Barta bounds for the 3sσ level of OLi¹⁰⁺ at R = 2

An electron in ℝ³ has H = −½Δ − 8/r_A − 3/r_B in atomic units, with A and B fixed 2 apart. With ξ = (r_A+r_B)/2 and η = (r_B−r_A)/2, 3sσ is f(ξ)g(η), where f has 2 nodes and g has no node. We enclose its energy E without any integral.

Bounds are rounded outwards (lower ones down, upper ones up). Gaps come from the printed bounds.

For E = −(1/2)p², 2r_Ar_B(H−E) acts on fg as the sum of
X = −(ξ²−1)∂² − 2ξ∂ + p²(ξ²−1) − 22ξ and Y = −(1−η²)∂² + 2η∂ + p²(1−η²) − 10η.
X's third eigenvalue α and Y's lowest β grow with p and cancel at 3sσ, so α + β ≥ 0 at some p proves E ≥ −(1/2)p². Barta's inequality, applied between the nodes, keeps them within the ranges of Xf/f and Yg/g for trial functions with the right numbers of nodes. These ratios have poles unless Xf and Yg vanish at the nodes.

From below, take p = 3.008, t = (ξ−1)/(ξ+1) in [0,1), and f = (ξ+1)^(2.657) e^(−3.008ξ)h(t). Then Xf/f has the term (6.016×3.657 − 22)ξ ≥ 0.000512, and the rest is −18.6415 − 7.0596t − [t(1−t)²h″ + (1 − 8.718t − 4.314t²)h′]/h. Put h = (t−0.0553)(t−0.2502)exp(∫v dt) with v ≈ 0.0147 + 0.0530t, which makes Xf vanish at 0.0553 and 0.2502. That makes the rest
3.4238 − 0.4549t + 0.9626t² − 0.0362t³ + 0.0041t⁴ − 0.0028t⁵,
whose turning and end values are 3.4238 at t = 0, 3.3695 at 0.24 and 3.8965 at 1. Adding the ξ term's 0.000512, α ≥ 3.370.
Put g = exp(∫v dη) with v = 3.47 − 0.153η. Then Yg/g = 9.0481 − 10η − 9.0481η² − (1−η²)(11.8879 − 1.0618η + 0.0234η²) + 2η(3.47 − 0.153η)
= −2.8398 − 1.9982η + 2.5104η² − 1.0618η³ + 0.0234η⁴,
whose turning and end values are 2.7540 at η = −1, −3.3672 at 0.72, −3.3634 at 0.92 and −3.3660 at 1. So β ≥ −3.368, α + β ≥ 0.002, and E ≥ −(1/2)(3.008)² ≥ −4.5241. Here and below, coefficients are shown rounded, but each step and value uses the exact ones.

From above, take p = 2.96, and f = (ξ+1)^(2.71) e^(−2.96ξ)h(t). Then Xf/f has the term (5.92×3.71 − 22)ξ ≤ −0.0368, and the rest is −18.753 − 7.344t − [t(1−t)²h″ + (1 − 8.42t − 4.42t²)h′]/h. Put h = (t−0.057)(t−0.255)exp(∫v dt) with v ≈ 0.075 − 0.226t, which makes Xf vanish at 0.057 and 0.255. That makes the rest
2.637 + 1.779t − 3.946t² + 0.007t³ + 0.136t⁴ − 0.051t⁵,
whose turning and end values are 2.637 at t = 0, 2.838 at 0.23 and 0.562 at 1. Adding the ξ term's −0.0368, α ≤ 2.81.
Put g = exp(∫v dη) with v = 4.91 − 1.62η. Then Yg/g = 8.762 − 10η − 8.762η² − (1−η²)(22.488 − 15.908η + 2.624η²) + 2η(4.91 − 1.62η)
= −13.727 + 15.728η + 7.862η² − 15.908η³ + 2.624η⁴,
whose turning and end values are −3.060 at η = −1, −17.685 at −0.42, −3.064 at 0.87 and −3.420 at 1. So β ≤ −3.06, α + β ≤ −0.25, and E ≤ −(1/2)(2.96)² ≤ −4.38.

At p = 3.008, α's floor 3.370 becomes −3.07 with the node 0.0553 at 0.0453, −99.53 with the node 0.0553 at 0.0653, −46.51 with the node 0.2502 at 0.2402 and 1.11 with the node 0.2502 at 0.2602. At p = 3.008, β's floor −3.368 becomes −10.31 without the coefficient 3.47 and −3.78 without the coefficient −0.153. Without (ξ+1)^(2.657), Xf/f would fall like −15.984ξ and give no bound.

Tuning p, the nodes and the polynomials in the two exponents, of the listed degrees in t and η, gives these bounds on E. It starts from a fit to the finite-difference results below. The slack is how far the floors lie under α and β at the true p.
degrees | lower | upper | gap/(−E) | slack under α, β | time
2, 0 | −5.98 | −2.49 | 77% | 8×10⁻⁶, 7 | 0.1 s
2, 1 | −4.53 | −3.90 | 14% | 8×10⁻⁶, 0.04 | 90 ms
3, 2 | −4.519 | −4.452 | 1.5% | <10⁻⁶, 0.006 | 0.2 s
3, 3 | −4.5175 | −4.5085 | 0.20% | <10⁻⁶, 0.001 | 0.1 s
4, 4 | −4.5174 | −4.5160 | 0.031% | <10⁻⁶, 0.0002 | 0.2 s
5, 6 | −4.517320 | −4.517232 | 0.0019% | <10⁻⁶, 0.0002 | 0.2 s
6, 8 | −4.517327 | −4.517290 | 0.00082% | <10⁻⁶, 0.0002 | 0.3 s

Finite differences, uncertified, give E ≈ −4.51730 and α = −β ≈ 3.364, with f vanishing at t ≈ 0.055 and 0.250. At degree 2, the best Yg/g touches its floor at 0.73 (weight 0.54) and 1.00 (weight 0.46), the weights being the Lagrange multipliers of the search for the highest floor. As a distribution these have ⟨η⟩ = 0.85 and ⟨η²⟩ = 0.75, against the true 0.85 and 0.75.